Twelve s and d bosons between the U(5), O(6) and SU(3) limits: the lowest L = 8 level

In the interacting boson model of a nucleus, twelve bosons occupy one s and five d states. With n_d the number of d bosons, d̃_m = (−1)^m d_(−m) and T_k = [d† × d̃] coupled to rank k,
H = 60 n_d − Q·Q + 5 T₄·T₄, Q = d†s + s†d̃ − 0.4 (√7/2) T₂,
in units of the quadrupole strength. Bound E, the lowest energy with angular momentum L = 8.

Bounds are rounded outwards (lower ones down, upper ones up), and gaps come from the printed numbers. In the pair matrices, diagonal elements are rounded down, and the others away from zero.

Q = 0.6 Q′ + 0.4 Q″ mixes generators of O(6) and SU(3), so Q·Q = 0.6 Q′·Q′ + 0.4 Q″·Q″ − 0.42 T₂·T₂. In the labels σ of O(6) and τ of O(5), Q′·Q′ = σ(σ + 4) − τ(τ + 3), while Q″·Q″ = C/2 − 3L(L + 1)/8 with the SU(3) Casimir C = λ² + μ² + λμ + 3λ + 3μ, and T₂·T₂ = [4n_d(n_d + 5) − 4τ(τ + 3) + L(L + 1)]/14. Also T₄·T₄ = 18n_d(n_d + 5)/35 − [3τ(τ + 3) + L(L + 1)]/14. So at L = 8, H = f − 0.6 σ(σ + 4) − 0.2 C, with f = (2571/35) n_d + (471/175) n_d² − (207/350) τ(τ + 3) − 2232/175, and E is at least the sum of the parts' minima. This L allows τ = 4, 5, 6, 7, 8, … with n_d = τ, τ + 2, …, and f is least at n_d = 4, τ = 4. With σ ≤ 12 and C ≤ 24·27 (at λ = 24, μ = 0), E ≥ 53826/175 − 115.2 − 129.6 ≥ 62.77. The first two parts both conserve τ, and together are tridiagonal in n_d, since σ(σ + 4) = 12·16 − P†P with P = d̃·d̃ − s². At τ = 4 the diagonal is (39546/175, 426.72, 115254/175, 921.6, 212754/175) and the off-diagonal −0.6·(√1456, √1800, √1224, √304), with no eigenvalue below 223.38. Next, τ = 5 has none below 306.07, τ = 6 none below 394.16 and τ = 7 none below 487.62, nor do the remaining τ. So E ≥ 223.38 − 129.6 ≥ 93.78.

H is also a sum over 66 pairs, once one-body terms are shared among 11 partners. On the pair states (s², d²) of spin 0, (sd, d²) of spin 2 and d² of spin 4, the pair Hamiltonian, rounded so that its lowest eigenvalues can only fall, is [−0.9091, −4.4722; −4.4722, 29.7527], [3.7018, 1.4967; 1.4967, 17.5755] and 12.2955, with lowest eigenvalues ≥ −1.5481, 3.5421 and 12.2955. So E ≥ 66·(−1.5481) ≥ −102.18. Fixing ⟨L·L⟩ = 72 gives 20.09.

Squares of one-body operators can't be negative, so they can be subtracted from H first, as can any multiple of L·L − 72, which vanishes in this sector. The best choice, rounded, is O₁†·O₁ + 1.402 (L·L − 72), with O₁ = −0.34 d†s + 1.86 s†d̃. The pair matrices become [0.5152, −1.644; −1.644, 45.9477], [0.5242, 1.4967; 1.4967, 25.3585] and 0.4505, with lowest eigenvalues ≥ 0.4557, 0.4343 and 0.4505. So E ≥ 66·0.4343 ≥ 28.66. Unrounded, the bound is 30.04. Reoptimized, it falls to 20.09 without the squares of rank 2, while any other one kind can be left out to these digits.

The lowest L = 8 states of the three symmetry limits, and diagonalization (186 states), give upper bounds. The relaxations' moments are uncertified.
source | bound on E | ⟨n_d⟩ | ⟨n_d²⟩ | ⟨Q·Q⟩ | ⟨T₄·T₄⟩
U(5) vibrator | ≤ 166.78 | 4.00 | 16.00 | 110.08 | 7.37
O(6) γ-soft rotor | ≤ 327.21 | 6.15 | 40.23 | 168.88 | 25.37
SU(3) rotor | ≤ 512.74 | 8.17 | 69.18 | 191.05 | 42.67
diagonalization | ≤ 156.33 | 4.12 | 17.14 | 131.54 | 8.17
with squares (30 ms) | ≥ 30.04 | 1.49 | 17.65 | 75.40 | 3.20
pairs and L·L (20 ms) | ≥ 20.09 | 1.64 | 19.71 | 103.57 | 5.02
So 93.78 ≤ E ≤ 156.33, with the lower bound from the tridiagonal matrices. Relative to the quadrupole energy 131.54, the gaps are 71% for the separate Casimirs, 48% for the tridiagonal bound, 104% for pairs with ⟨L·L⟩ fixed and 96% with squares. Those last two fix only the mean of L·L, and mixing 3/25 of the true L = 24 level into the L = 0 one meets that at the energy (3/25)·811.51 + (22/25)·(−70.66) ≈ 35.20, which no positivity condition could exclude.

Two lower bounds and the upper bound, for even L up to 8:
L | tridiagonal | with squares | E ≤
0 | −169.02 | −70.80 | −70.66
2 | −109.66 | −62.44 | −20.77
4 | −46.00 | −42.84 | 33.79
6 | 21.84 | −12.01 | 92.87
8 | 93.78 | 30.04 | 156.33
E(2) − E(0) lies between 8.22 and 50.03, and the ratio [E(4) − E(0)]/[E(2) − E(0)] between 0.55 and 12.71.